Five spins coupled to two boson modes

X and Z are Pauli matrices, a string is a product of them, and a₁ and a₂ annihilate bosons. Enclose the lowest eigenvalue E₀ of
  (a) H = −Z₂Z₄ − 2X₁ − 3X₂ − 2X₃ − 4X₄ − 3X₅ + a₁†a₁ + (a₁ + a₁†)(2Z₁ + Z₂ + 2Z₃ + Z₅) + a₂†a₂ + (a₂ + a₂†)(Z₃ + 2Z₄)
  (b) H = Z₂Z₄ − 2X₁ − X₂ − X₃ − 4X₄ − 3X₅ + 2a₁†a₁ + (a₁ + a₁†)(Z₁ + 2Z₂ + 2Z₃ + Z₅) + 2a₂†a₂ + (a₂ + a₂†)(−Z₃ + Z₄)
  (c) H = −2Z₂Z₄ − X₁ − 3X₂ − X₃ − X₄ − 4X₅ + a₁†a₁ + (a₁ + a₁†)(2Z₁ + 2Z₂ + Z₃ + Z₅) + a₂†a₂ + (a₂ + a₂†)(Z₃ + 2Z₄)

Bounds are rounded outwards (lower ones down, upper ones up). Percentages come from the rounded numbers as printed.

(a) A mode of frequency ω that couples to a spin operator Q has ωa†a + (a + a†)Q = ω(a + Q/ω)†(a + Q/ω) − Q²/ω. The first term is nonnegative, and is dropped. Here Q²/ω is
  (2Z₁ + Z₂ + 2Z₃ + Z₅)²/1 = 10 + 4Z₁Z₂ + 8Z₁Z₃ + 4Z₁Z₅ + 4Z₂Z₃ + 2Z₂Z₅ + 4Z₃Z₅, for a₁
  (Z₃ + 2Z₄)²/1 = 5 + 4Z₃Z₄, for a₂
so H ≥ −15 + K, with K = −Z₂Z₄ − 2X₁ − 3X₂ − 2X₃ − 4X₄ − 3X₅ − 4Z₁Z₂ − 8Z₁Z₃ − 4Z₁Z₅ − 4Z₂Z₃ − 2Z₂Z₅ − 4Z₃Z₅ − 4Z₃Z₄. On any set of mutually anticommuting strings P, Σ⟨P⟩² ≤ 1, because the operator Σ⟨P⟩P has the mean Σ⟨P⟩² and squares to that same number. These inequalities can be added with weights. The weighted sets
  4 × {X₂, Z₁Z₂}
  5 × {X₁, Z₁Z₃}
  3 × {X₃, Z₁Z₃}
  4 × {X₂, Z₂Z₃}
  1 × {Z₂Z₄, X₄}
  5 × {X₄, Z₃Z₄}
  4 × {X₅, Z₁Z₅}
  2 × {X₅, Z₂Z₅}
  2 × {X₃, Z₃Z₅}
  2 × {X₅, Z₃Z₅}
add up to ⟨Z₂Z₄⟩² + 5⟨X₁⟩² + 8⟨X₂⟩² + 5⟨X₃⟩² + 6⟨X₄⟩² + 8⟨X₅⟩² + 4⟨Z₁Z₂⟩² + 8⟨Z₁Z₃⟩² + 4⟨Z₁Z₅⟩² + 4⟨Z₂Z₃⟩² + 2⟨Z₂Z₅⟩² + 4⟨Z₃Z₅⟩² + 5⟨Z₃Z₄⟩² ≤ 32. By Cauchy–Schwarz, with each squared coupling divided by its coefficient in that sum,
  ⟨K⟩² ≤ 32·(1 + 4/5 + 9/8 + 4/5 + 16/6 + 9/8 + 16/4 + 64/8 + 16/4 + 16/4 + 4/2 + 16/4 + 16/5) = 17624/15,
so E₀ ≥ −49.2774.

For an upper bound, give the spins (⟨Z⟩, ⟨X⟩) = (1, 0), (0.96, 0.28), (1, 0), (0.96, 0.28), (0.96, 0.28), so that ⟨Q⟩ is 5.92 for a₁ and 2.92 for a₂. A coherent state with a = −⟨Q⟩/ω adds −⟨Q⟩²/ω, and ⟨H⟩ = −0.96·0.96 − 3·0.28 − 4·0.28 − 3·0.28 − 35.0464 − 8.5264 = −47.2944.

Hence −49.2774 ≤ E₀ ≤ −47.2944, a gap of 4.2% of the trial energy's depth below the mean over all spin states with no bosons (at 0).

(b) Here Q²/ω is
  (Z₁ + 2Z₂ + 2Z₃ + Z₅)²/2 = 5 + 2Z₁Z₂ + 2Z₁Z₃ + Z₁Z₅ + 4Z₂Z₃ + 2Z₂Z₅ + 2Z₃Z₅, for a₁
  (−Z₃ + Z₄)²/2 = 1 − Z₃Z₄, for a₂
so H ≥ −6 + K, with K = Z₂Z₄ − 2X₁ − X₂ − X₃ − 4X₄ − 3X₅ − 2Z₁Z₂ − 2Z₁Z₃ − Z₁Z₅ − 4Z₂Z₃ − 2Z₂Z₅ − 2Z₃Z₅ + Z₃Z₄. The weighted sets
  2 × {X₁, Z₁Z₂}
  2 × {X₁, Z₁Z₃}
  2 × {X₂, Z₂Z₃}
  2 × {X₃, Z₂Z₃}
  2 × {Z₂Z₄, X₄}
  2 × {X₄, Z₃Z₄}
  1 × {X₅, Z₁Z₅}
  2 × {X₅, Z₂Z₅}
  2 × {X₅, Z₃Z₅}
add up to 2⟨Z₂Z₄⟩² + 4⟨X₁⟩² + 2⟨X₂⟩² + 2⟨X₃⟩² + 4⟨X₄⟩² + 5⟨X₅⟩² + 2⟨Z₁Z₂⟩² + 2⟨Z₁Z₃⟩² + ⟨Z₁Z₅⟩² + 4⟨Z₂Z₃⟩² + 2⟨Z₂Z₅⟩² + 2⟨Z₃Z₅⟩² + 2⟨Z₃Z₄⟩² ≤ 17. By Cauchy–Schwarz,
  ⟨K⟩² ≤ 17·(1/2 + 4/4 + 1/2 + 1/2 + 16/4 + 9/5 + 4/2 + 4/2 + 1 + 16/4 + 4/2 + 4/2 + 1/2) = 1853/5,
so E₀ ≥ −25.2510.

For an upper bound, give the spins (⟨Z⟩, ⟨X⟩) = (−0.96, 0.28), (−1, 0), (−1, 0), (0.6, 0.8), (−0.8, 0.6), so that ⟨Q⟩ is −5.76 for a₁ and 1.6 for a₂. Then ⟨H⟩ = (−1)·0.6 − 2·0.28 − 4·0.8 − 3·0.6 − 0.5·33.1776 − 0.5·2.56 = −24.0288.

Hence −25.2510 ≤ E₀ ≤ −24.0288, a gap of 5.1% of the trial energy's depth below the mean over all spin states with no bosons (at 0).

(c) Here Q²/ω is
  (2Z₁ + 2Z₂ + Z₃ + Z₅)²/1 = 10 + 8Z₁Z₂ + 4Z₁Z₃ + 4Z₁Z₅ + 4Z₂Z₃ + 4Z₂Z₅ + 2Z₃Z₅, for a₁
  (Z₃ + 2Z₄)²/1 = 5 + 4Z₃Z₄, for a₂
so H ≥ −15 + K, with K = −2Z₂Z₄ − X₁ − 3X₂ − X₃ − X₄ − 4X₅ − 8Z₁Z₂ − 4Z₁Z₃ − 4Z₁Z₅ − 4Z₂Z₃ − 4Z₂Z₅ − 2Z₃Z₅ − 4Z₃Z₄. The weighted sets
  1 × {X₁, Z₁Z₂}
  7 × {X₂, Z₁Z₂}
  3 × {X₁, Z₁Z₃}
  1 × {X₃, Z₁Z₃}
  4 × {X₂, Z₂Z₃}
  2 × {Z₂Z₄, X₄}
  2 × {X₃, Z₃Z₄}
  2 × {X₄, Z₃Z₄}
  4 × {X₅, Z₁Z₅}
  4 × {X₅, Z₂Z₅}
  2 × {X₅, Z₃Z₅}
add up to 2⟨Z₂Z₄⟩² + 4⟨X₁⟩² + 11⟨X₂⟩² + 3⟨X₃⟩² + 4⟨X₄⟩² + 10⟨X₅⟩² + 8⟨Z₁Z₂⟩² + 4⟨Z₁Z₃⟩² + 4⟨Z₁Z₅⟩² + 4⟨Z₂Z₃⟩² + 4⟨Z₂Z₅⟩² + 2⟨Z₃Z₅⟩² + 4⟨Z₃Z₄⟩² ≤ 32. By Cauchy–Schwarz,
  ⟨K⟩² ≤ 32·(4/2 + 1/4 + 9/11 + 1/3 + 1/4 + 16/10 + 64/8 + 16/4 + 16/4 + 16/4 + 16/4 + 4/2 + 16/4) = 186128/165,
so E₀ ≥ −48.5865.

For an upper bound, give the spins (⟨Z⟩, ⟨X⟩) = (−1, 0), (−1, 0), (−1, 0), (−1, 0), (−0.96, 0.28), so that ⟨Q⟩ is −5.96 for a₁ and −3 for a₂. Then ⟨H⟩ = −2·(−1)·(−1) − 4·0.28 − 35.5216 − 9 = −47.6416.

Hence −48.5865 ≤ E₀ ≤ −47.6416, a gap of 2.0% of the trial energy's depth below the mean over all spin states with no bosons (at 0).